9 repelling beads joined by 9 springs

Classical beads a to i move in a plane. Each of the springs ab, bc, bh, cd, de, ef, fg, fi, gh has the energy r²/2, and each of the 36 pairs of beads adds −ln r, r being their distance. Springs can cross. Enclose the lowest energy E₀.

Bounds are rounded outwards (lower ones down, upper ones up), the best c down, and energies in other dimensions up. Gaps come from the printed bounds.

For any w > 0, −ln r ≥ m(w) − wr²/2 with m = (1 + ln w)/2, and equality at w = 1/r². Giving each pair a weight w leaves Σ m(w) plus a quadratic form in the positions, with the matrix Ω = L − L(w), where L is the springs' graph Laplacian and L(w) that of the weights. So Ω ⪰ 0 proves E₀ ≥ Σ m(w).

Equal weights. The degrees are 1, 3, 2, 2, 2, 3, 2, 2, 1, and det(λ − L) = λ(λ − 1)(λ − 3)(λ² − 3λ + 1)(λ² − 5λ + 3)(λ² − 6λ + 7). Its lowest nonzero root, 0.382, must cover the eigenvalue 9w of L(w), so w = 0.04244 (rounded down) and E₀ ≥ −38.88.

Paths. There are 9, 11, 11, 4, 1 pairs at graph distances D = 1, 2, 3, 4, 5. Try w = c/D². By Cauchy–Schwarz a pair's r² is at most D times the sum of r² along a shortest path, so it loads each spring there by c/D, shared equally among such paths. The loads, divided by c, are
bh fg: 1 + 3/2 + 4/3 + 2/4 + 1/5 = 4.5333
gh: 1 + 2/2 + 5/3 + 2/4 + 1/5 = 4.3667
bc ef: 1 + 3/2 + 4/3 + 1/4 = 4.0833
cd de: 1 + 2/2 + 4/3 + 2/4 = 3.8333
ab fi: 1 + 2/2 + 2/3 + 2/4 + 1/5 = 3.3667
Loads up to 1 keep Ω ⪰ 0, so c ≈ 0.2206. The unrounded c gives m ≈ −0.25573, −0.94888, −1.35434, −1.64202, −1.86517 and E₀ ≥ −36.08. Testing Ω directly allows c = 0.2887, for −31.23.

Free weights. E is convex in the Gram matrix of the beads, so its minimum in 8 dimensions is easy to find, and its unrounded distances give the best w, here rounded down.
pairs | D | r | w | m
ab fi | 1 | 1.792 | 0.311 | −0.0840
bc ef | 1 | 2.006 | 0.248 | −0.1972
bh fg | 1 | 2.127 | 0.221 | −0.2548
cd de | 1 | 1.981 | 0.254 | −0.1852
gh | 1 | 2.153 | 0.215 | −0.2686
ac ei | 2 | 3.457 | 0.0836 | −0.7409
ah gi | 2 | 3.636 | 0.0756 | −0.7911
bd df | 2 | 3.757 | 0.0708 | −0.8239
bg fh | 2 | 4.103 | 0.0594 | −0.9117
ce | 2 | 3.705 | 0.0728 | −0.8100
ch eg | 2 | 2.998 | 0.111 | −0.5991
ad di | 3 | 5.389 | 0.0344 | −1.1848
ag hi | 3 | 5.754 | 0.0302 | −1.2500
be cf | 3 | 5.020 | 0.0396 | −1.1145
bf | 3 | 5.717 | 0.0305 | −1.2450
cg eh | 3 | 4.119 | 0.0589 | −0.9160
dg dh | 3 | 3.755 | 0.0709 | −0.8232
ae ci | 4 | 6.795 | 0.0216 | −1.4175
af bi | 4 | 7.485 | 0.0178 | −1.5143
ai | 5 | 9.237 | 0.0117 | −1.7241
Ω has the diagonal 0.414, 2.002, 1.111, 1.14, 1.111, 2.002, 1.158, 1.158, 0.414, and exact elimination finds only the positive pivots 0.414, 0.856, 0.655, 0.450, 0.182, 0.132, 0.126, 0.001. So E₀ ≥ −29.665. Weights of 14 digits (<0.01 s) give −29.638283, and with the best of 150 descents in 2D,
−29.638283 ≤ E₀ ≤ −29.638282.

Relative to the spring energy, which the virial theorem fixes at 18, the gap is 51% with equal weights, 36% with paths, 8.8% with the best c and under 0.0001% with free weights. The relaxed optimum spans 2 dimensions (numerically), with Σx² = 68.2, 13.9 along its principal axes. In 1D the best found is −26.132.